The ground state's angular momentum in a quantum ring in a non-uniform field

The Hamiltonian H = (−i∇ − A)² acts on the continuum ring 1/3 < r < 1, with ψ = 0 at r = 1/3 and ψ = 0 at r = 1. The field is B = 6 − 8r², in the hole too, so A_φ = 3r − 2r³. Which angular factor e^(imφ) has the lowest level E, and what is E?

Bounds are rounded outwards (lower ones down, upper ones up). Gaps come from the printed numbers.

The enclosed flux is Φ = 3r² − 2r⁴ quanta, and sector m has the potential (m − Φ)²/r². Since 25/81 ≤ Φ ≤ 1.125, any m < 0 or m > 2 has a higher potential everywhere than the nearer of those two, and can't be lowest. Put r = 1/3 + (2/3)x and call the radial function f(x). For f > 0 obeying the boundary conditions, a sector's lowest level lies within the range of Hf/f (Barta). When its numerator and denominator are expanded in x^j(1 − x)^(n − j), with n the larger degree, Hf/f is a weighted mean of the ratios of their coefficients. Numerical solutions suggest separating the sectors at 22.7.

m = 1: Hf = [−(6561 + 26244x + 26244x²)f″ − (13122 + 26244x)f′ + (12544 − 41216x + 6976x² + 72832x³ − 18368x⁴ − 54272x⁵ + 1024x⁶ + 16384x⁷ + 4096x⁸)f]/(2916 + 11664x + 11664x²).
  f = x(1 − x)(31 + x² − 46x³ + 55x⁴ − 30x⁵ + 7x⁶), f′ = 31 − 62x + 3x² − 188x³ + 505x⁴ − 510x⁵ + 259x⁶ − 56x⁷,
  Hf/f = (988313 + 3533948x + 6176764x² − 4704586x³ − 5936387x⁴ + 10113442x⁵ − 6693120x⁶ + 2403264x⁷ − 260928x⁸ − 977408x⁹ + 403168x¹⁰ + 151040x¹¹ − 129536x¹² − 4096x¹³ + 14336x¹⁴)/(45198 + 180792x + 182250x² − 61236x³ − 182250x⁴ + 8748x⁵ + 156006x⁶ − 134136x⁷ + 40824x⁸).
The ratios are 988313/45198 ≈ 21.87, 17370330/813564 ≈ 21.35, 142054571/6645564 ≈ 21.38, 704810458/32679612 ≈ 21.57, 2349990032/108122364 ≈ 21.73, 5556260868/254665944 ≈ 21.82, 9614526948/440552196 ≈ 21.82, 12396204468/569051568 ≈ 21.78, 11998012329/552009006 ≈ 21.74, 8696707074/400556340 ≈ 21.71, 4655909403/214183116 ≈ 21.74, 1786319730/81872532 ≈ 21.82, 463560894/21152664 ≈ 21.92, 72433440/3306744 ≈ 21.90, 5078214/236196 ≈ 21.50, all below 22.7.

m = 0: Hf = [−(6561 + 13122x)f″ − 13122f′ + (2500 + 13400x + 19056x² − 6752x³ − 25600x⁴ − 3072x⁵ + 7168x⁶ + 2048x⁷)f]/(2916 + 5832x).
  f = x(1 − x)(11 − 7x² + 2x³), f′ = 11 − 22x − 21x² + 36x³ − 10x⁴,
  Hf/f = (440215 + 559214x − 231992x² − 81536x³ − 194096x⁴ + 25792x⁵ + 122272x⁶ − 3584x⁷ − 28160x⁸ + 2048x¹⁰)/(16038 + 32076x − 10206x² − 17496x³ + 5832x⁴).
The ratios are 440215/16038 ≈ 27.45, 4961364/192456 ≈ 25.78, 24610609/1000188 ≈ 24.61, 71020032/2980152 ≈ 23.83, 132158502/5659956 ≈ 23.35, 165552552/7179192 ≈ 23.06, 141152706/6170256 ≈ 22.88, 80815968/3551688 ≈ 22.75, 29774547/1310742 ≈ 22.72, 6394788/279936 ≈ 22.84, 610173/26244 ≈ 23.25, all above 22.7.

m = 2: Hf = [−(6561 + 26244x + 26244x²)f″ − (13122 + 26244x)f′ + (75076 − 100832x − 31904x² + 114304x³ + 2368x⁴ − 54272x⁵ + 1024x⁶ + 16384x⁷ + 4096x⁸)f]/(2916 + 11664x + 11664x²).
  f = x(1 − x)(9 + 12x² − 36x³ + 29x⁴ − 8x⁵), f′ = 9 − 18x + 36x² − 192x³ + 325x⁴ − 222x⁵ + 56x⁶,
  Hf/f = (168921 + 363618x + 2312013x² − 1298364x³ − 2417731x⁴ + 2198664x⁵ − 1048968x⁶ + 745248x⁷ + 289296x⁸ − 358272x⁹ − 19200x¹⁰ + 79872x¹¹ − 3072x¹² − 8192x¹³)/(6561 + 26244x + 34992x² + 8748x³ − 48843x⁴ − 26244x⁵ + 61236x⁶ − 23328x⁷).
The ratios are 168921/6561 ≈ 25.75, 2559591/111537 ≈ 22.95, 19851267/861678 ≈ 23.04, 96443973/4002210 ≈ 24.10, 312533819/12427992 ≈ 25.15, 700887087/27136296 ≈ 25.83, 1114516530/42733980 ≈ 26.08, 1273220694/49079196 ≈ 25.94, 1047572595/41122161 ≈ 25.47, 615902697/24868377 ≈ 24.77, 253653363/10577790 ≈ 23.98, 70349229/3004938 ≈ 23.41, 12078801/511758 ≈ 23.60, 1003833/39366 ≈ 25.50, all above 22.7.

So the ground state has m = 1. Polynomials fitted to flatten Hf/f about the numerical energies, checked exactly, for it and for m = 0, which lies about 1.66 higher:
degree | E ≥ | E ≤ | m = 0 level ≥ | ≤ | E's gap/splitting | seconds
4 | 20.8 | 29.0 | 22.4 | 30.0 | 4.9 | 0.01
6 | 20.6 | 23.2 | 23.03 | 23.87 | 1.6 | 0.02
8 | 21.63 | 21.88 | 23.379 | 23.434 | 0.15 | 0.02
11 | 21.7428 | 21.7521 | 23.4040 | 23.4059 | 0.0056 | 0.04
15 | 21.747316 | 21.747402 | 23.404931 | 23.404944 | 5.2e-5 | 0.06
20 | 21.74735889 | 21.74735911 | 23.404937639 | 23.404937662 | 1.3e-7 | 0.09

The candidate sectors' lowest levels are about 23.405 (m = 0), 21.747 (m = 1) and 25.018 (m = 2). The commutator bound H ≥ B gives only −2.

The lowest sector as B is scaled:
factor | m | lower | upper
0.3 | 0 | 21.7438 | 21.7439
0.55 | 0 | 22.1317 | 22.1318
0.85 | 1 | 21.8648 | 21.8649
1 | 1 | 21.7473 | 21.7474
1.1 | 1 | 21.7144 | 21.7145
So E is lower at factor 0.85 than at 0.55, although the field is stronger.